Nine quantum particles joined as a tree with four leaves: bounds from springs

Nine distinguishable particles of mass 1, except that number 4 has mass 2, move in the two-dimensional continuum at zero total momentum. They are bonded along 12, 13, 15, 16, 27, 34, 78, 89, and H = Σpᵢ²/2mᵢ + Σ_bonds v(r), with ħ = 1. Bound the ground-state energy E for v = √r and v = r^(3/2).

Bounds are rounded outwards (lower ones down, upper ones up), and the constants in their formulas in the safe direction. Percentages come from the printed numbers.

If the kinetic energy is at least Σap², with each p conjugate to its bond, then E is at least the sum of the lowest levels e(a) of ap² + v. The naive split divides each particle's 1/2m equally among its bonds. Any springs kr²/2 on the bonds give a split that wastes nothing: if their ground state has ⟨r²⟩ = D on a bond, then a = kD²/2 and p = Σₗ⟨rₗ·r⟩pₗ/⟨r²⟩ (optimized Hall–Post). In the tables D, a and e are rounded down in turn, and sums count each bond of a row. For k = 1 the normal modes' z = ω² solve (z − 1)²(z − 2)(2z⁵ − 23z⁴ + 88z³ − 126z² + 50z − 5) = 0, and are 0.153, 0.393, 1, 1, 2, 2.33, 3.46, 5.16, so Σω = ΣD ≈ 10.09.
bonds | naive a | D | a
12 | 1/8 + 1/4 = 3/8 | 1.212433 | 0.734996
13 | 1/8 + 1/4 = 3/8 | 1.211358 | 0.733694
15, 16 | 1/8 + 1/2 = 5/8 | 1.302908 | 0.848784
27 | 1/4 + 1/4 = 1/2 | 1.274997 | 0.812808
34 | 1/4 + 1/4 = 1/2 | 1.136469 | 0.645780
78 | 1/4 + 1/4 = 1/2 | 1.292017 | 0.834653
89 | 1/4 + 1/2 = 3/4 | 1.357883 | 0.921923

For v = √r, scaling gives e(a) ≥ 1.51575 a^(1/5). The best springs obey k ∝ 1/D^(3/4), solved by iteration (0.09 s) and rounded.
bond | naive e | e at k = 1 | tuned k | D | a | e
12 | 1.245 | 1.42522 | 0.92 | 1.26865 | 0.74035 | 1.42729
13 | 1.245 | 1.42472 | 0.93 | 1.25618 | 0.73376 | 1.42474
15 (×2) | 1.379 | 1.46685 | 0.85 | 1.40989 | 0.84481 | 1.46547
27 | 1.319 | 1.45420 | 0.88 | 1.35815 | 0.81161 | 1.45377
34 | 1.319 | 1.38881 | 1 | 1.14031 | 0.65015 | 1.39068
78 | 1.319 | 1.46193 | 0.86 | 1.39380 | 0.83535 | 1.46218
89 | 1.431 | 1.49130 | 0.81 | 1.50642 | 0.91906 | 1.49037
Summing over bonds gives E ≥ 10.636 (naive), 11.57988 (k = 1) and 11.57997 (tuned k). Parabolas α + 0.282 kr²/2 that touch v lie above it, so envelope theory gives Σα + Σω ≤ 7.564 + 9.487 × √0.282, and E ≤ 12.602. A Gaussian with variances sD has ⟨H⟩ ≤ 2.3717/s + 9.2772 s^(1/4), so E ≤ 11.649 at s = 1.02. Write it as exp(−ρ²/4s). Any function of this hyperradius ρ sees at most −0.59293∇² + 4.6939 √ρ in 16 dimensions, the operator that reproduces those terms, so E ≤ 11.637. On a tree, a product of two-body ground states has no cross terms, so E ≤ 7 e(1) + e(3/4) ≤ 12.042, as e(1) ≤ 1.51576.
Thus 11.57997 ≤ E ≤ 11.637. Relative to the best upper bound, the three splits fall short by 8.6%, 0.49% and 0.49%, and the envelope misses by 8.3%. Tuning the springs closes under 1% of the gap left at k = 1.

For v = r^(3/2), scaling gives e(a) ≥ 1.88446 a^(3/7). The best springs obey k ∝ 1/D^(1/4), solved by iteration (0.09 s) and rounded.
bond | naive e | e at k = 1 | tuned k | D | a | e
12 | 1.237 | 1.651507 | 0.98 | 1.225936 | 0.736430 | 1.652887
13 | 1.237 | 1.650252 | 0.98 | 1.223455 | 0.733452 | 1.650019
15 (×2) | 1.540 | 1.756594 | 0.96 | 1.329020 | 0.847821 | 1.755739
27 | 1.400 | 1.724290 | 0.97 | 1.294543 | 0.812783 | 1.724267
34 | 1.400 | 1.562408 | 1 | 1.137532 | 0.646989 | 1.563661
78 | 1.400 | 1.744000 | 0.96 | 1.318479 | 0.834425 | 1.743796
89 | 1.665 | 1.819935 | 0.95 | 1.392762 | 0.921398 | 1.819491
Summing over bonds gives E ≥ 11.419 (naive), 13.665580 (k = 1) and 13.665599 (tuned k). Parabolas α + 1.53 kr²/2 that touch v lie above it, so envelope theory gives Σα + Σω ≤ 2.068 + 9.935 × √1.53, and E ≤ 14.357. A Gaussian with variances sD has ⟨H⟩ ≤ 2.48356/s + 14.8873 s^(3/4), so E ≤ 13.680 at s = 0.424. Functions of its hyperradius see at most −0.620890∇² + 1.88261 ρ^(3/2) in 16 dimensions, so E ≤ 13.678. On a tree, a product of two-body ground states has no cross terms, so E ≤ 7 e(1) + e(3/4) ≤ 14.858, as e(1) ≤ 1.88447.
Thus 13.665599 ≤ E ≤ 13.678. Relative to the best upper bound, the three splits fall short by 17%, 0.091% and 0.091%, and the envelope misses by 5.0%. Tuning the springs closes under 1% of the gap left at k = 1.